Is there a gap in a qubit chain with the moves 001 ↔ 010 and 011 ↔ 101?

Each site of an infinite chain has the states |0⟩, |1⟩, and H = Σhᵢ, where hᵢ acts on 3 consecutive sites as P₁ + P₂ + P₃, with orthogonal projectors on
P₁: 3|001⟩ − 2|010⟩
P₂: 2|011⟩ − |101⟩
P₃: the span of |100⟩, |111⟩
Bound Δ, the infimum of the positive spectrum over all finite defects and domain walls between zero-energy states.

All bounds are rounded outwards (lower ones down, upper ones up). The percentage width comes from the printed bounds, as does the percentage after “at least”, which is rounded down.

The moves conserve the count N(1). Up to period 3, the repeating pattern on which no term acts is 0.

Upper bounds. H maps a finite defect in such patterns only to other shapes and positions of it, and any positive level among these is at least Δ (z is the Bloch phase per step, tried at ±1). A search of hundreds of defects for low levels gave this example:
- …000 1 000… only hops, in steps of 1. On it 13H = 26 − 6z − 6z⁻¹. At z = 1 this is 14/13.

On 4 sites, h₁+h₂ splits the strings on which it acts into connected classes:
0001 0010 0100: [[9,−6,0], [−6,13,−6], [0,−6,17]]/13, characteristic polynomial (x − 1)(169x² − 338x + 81), eigenvalues (13 − 2√22)/13, 1, (13 + 2√22)/13
0011 0101: [[97,−56], [−56,33]]/65, characteristic polynomial 65x² − 130x + 1, eigenvalues (65 − 8√65)/65, (65 + 8√65)/65
0110 1001 1010: [[52,0,−26], [0,110,−30], [−26,−30,33]]/65, characteristic polynomial (x − 1)(65x² − 130x + 16), eigenvalues (65 − 7√65)/65, 1, (65 + 7√65)/65
0111 1011 1101: [[9,−2,0], [−2,5,−2], [0,−2,1]]/5, characteristic polynomial (x − 1)(25x² − 50x + 1), eigenvalues (5 − 2√6)/5, 1, (5 + 2√6)/5
1000 (and 2 more with this spectrum): 1
1111: 2

On 5 sites, h₁+h₂+h₃ has these lowest classes:
00001 00010 00100 01000: [[9,−6,0,0], [−6,13,−6,0], [0,−6,26,−6], [0,0,−6,17]]/13, characteristic polynomial (x − 1)(169x³ − 676x² + 721x − 162), eigenvalues 0.306, 1, 1.32, 2.37
00011 00101 00110 01001 01010: [[97,−56,0,0,0], [−56,78,0,−30,0], [0,0,97,0,−56], [0,−30,0,130,−30], [0,0,−56,−30,53]]/65, eigenvalues 0.127, 0.417, 1.77, 2.14, …
00111 01011 01101 10011 10101: [[162,−56,0,0,0], [−56,85,−26,0,0], [0,−26,65,0,−26], [0,0,0,162,−56], [0,0,−26,−56,46]]/65, eigenvalues 0.149, 0.681, 1.35, 2.85, …
01100 10001 10010 10100: [[117,0,0,−26], [0,110,−30,0], [0,−30,130,−30], [−26,0,−30,98]]/65, characteristic polynomial (x − 1)(x − 2)(845x² − 3380x + 3148), eigenvalues 1, 1.48, 2, 2.52
01110 10110 11001 11010: [[117,−26,0,0], [−26,65,0,−26], [0,0,110,−30], [0,−26,−30,33]]/65, characteristic polynomial (x − 1)(x − 2)(325x² − 650x + 93), eigenvalues (65 − 2√754)/65, 1, (65 + 2√754)/65, 2
01111 10111 11011 11101: [[14,−2,0,0], [−2,10,−2,0], [0,−2,5,−2], [0,0,−2,6]]/5, characteristic polynomial (x − 2)(25x³ − 125x² + 172x − 64), eigenvalues 0.608, 1.41, 2, 2.98

A short certificate, checked exactly, is M = 0.25{h₁,h₂} + 0.3{h₂,h₃} + 0.3{h₃,h₄} + 0.15{h₄,h₅} + 0.2{h₁,h₃} + 0.4{h₂,h₄} + 0.4{h₃,h₅} + 0.4{h₁,h₄} + 0.6{h₂,h₅} + {h₁,h₅} + ΣᵢΣ_P aᵢ(P) Pᵢ ≥ 0, where h = ΣP:
projector | a₁, a₂, a₃, a₄, a₅ | 1 − Σa
P₁ | 0.03, 0.06, 0.22, 0.18, 0.15 | 0.36
P₂ | −0.1, −0.1, 0.2, 0.1, 0.54 | 0.36
P₃ | 0.01, 0.2, 0.5, 0.2, −0.27 | 0.36
The anticommutators have total weight 1 at each distance up to 4, as in H², and farther terms commute and have products ≥ 0. So the translates of M add up to at most H² − 0.36H, and Δ ≥ 0.36.

Lower bounds. Let εₘ be the least nonzero level of m consecutive terms with open ends. Terms more than 2 apart commute, so their products are ≥ 0, and ‖h‖ ≤ 1. Squaring the block and adding its translates, as Knabe did, then gives Δ ≥ (mεₘ − 2²)/(m − 2), which no length below makes positive. More flexibly, a semidefinite program makes Σᵢⱼhᵢhⱼ/(m − |i − j|) − γΣhᵢ/m + Y⊗1 − 1⊗Y ≥ 0 on the block, where Y acts on the excited states of m − 1 terms, within each class of strings that they connect. Over all translates Y cancels and only distant products are missing, so H² ≥ γH and Δ ≥ γ.
m | largest matrix | εₘ ≥ | in the class of | unknowns in Y | γ | seconds
3 | 5 | 0.1269 | 00011 | 25 | 0.171 | 0.06
4 | 9 | 0.1503 | 000111 | 75 | 0.505 | 0.1
5 | 14 | 0.2925 | 0000111 | 231 | 0.727 | 0.2
6 | 28 | 0.3082 | 00000001 | 763 | 0.853 | 0.3
7 | 48 | 0.3082 | 000000001 | 2577 | 1.0715 | 4
8 | 90 | 0.3082 | 0000000001 | – | not run | 0.05
9 | 165 | 0.3082 | 00000000001 | – | not run | 0.2

What mattered at m = 6. Each version of that inequality is limited by a worst block state (uncertified), whose products at distance 0, 1, … add up to about the best γ, in units of its energy. With Y = 0 it has <1, 32, 11, 39, 14, 4% of its energy on successive terms, whereas Y forces equal shares.
version | % of its energy in the leading parts of h | products by distance | γ
Y = 0 | P₃: 65, P₁: 27, P₂: 8 | 1.000, −0.510, −0.430, 0.031, 0.041, 0.0002 | 0.132
no products beyond distance 2 | P₃: 48, P₂: 33, P₁: 19 | 1.000, −0.259, −0.455 | 0.285
full | P₃: 71, P₁: 24, P₂: 5 | 1.000, −0.316, −0.207, 0.075, 0.227, 0.075 | 0.853

So 1.0715 ≤ Δ ≤ 14/13, a width of 0.50% of the upper bound. The level ε₉ ≤ 0.3083, with ≈0, ≈0, ≈0, ≈0, ≈0, <1, 5, 58, 37% of its energy on successive terms, lies at least 71% below Δ: the ends put it inside the bulk gap.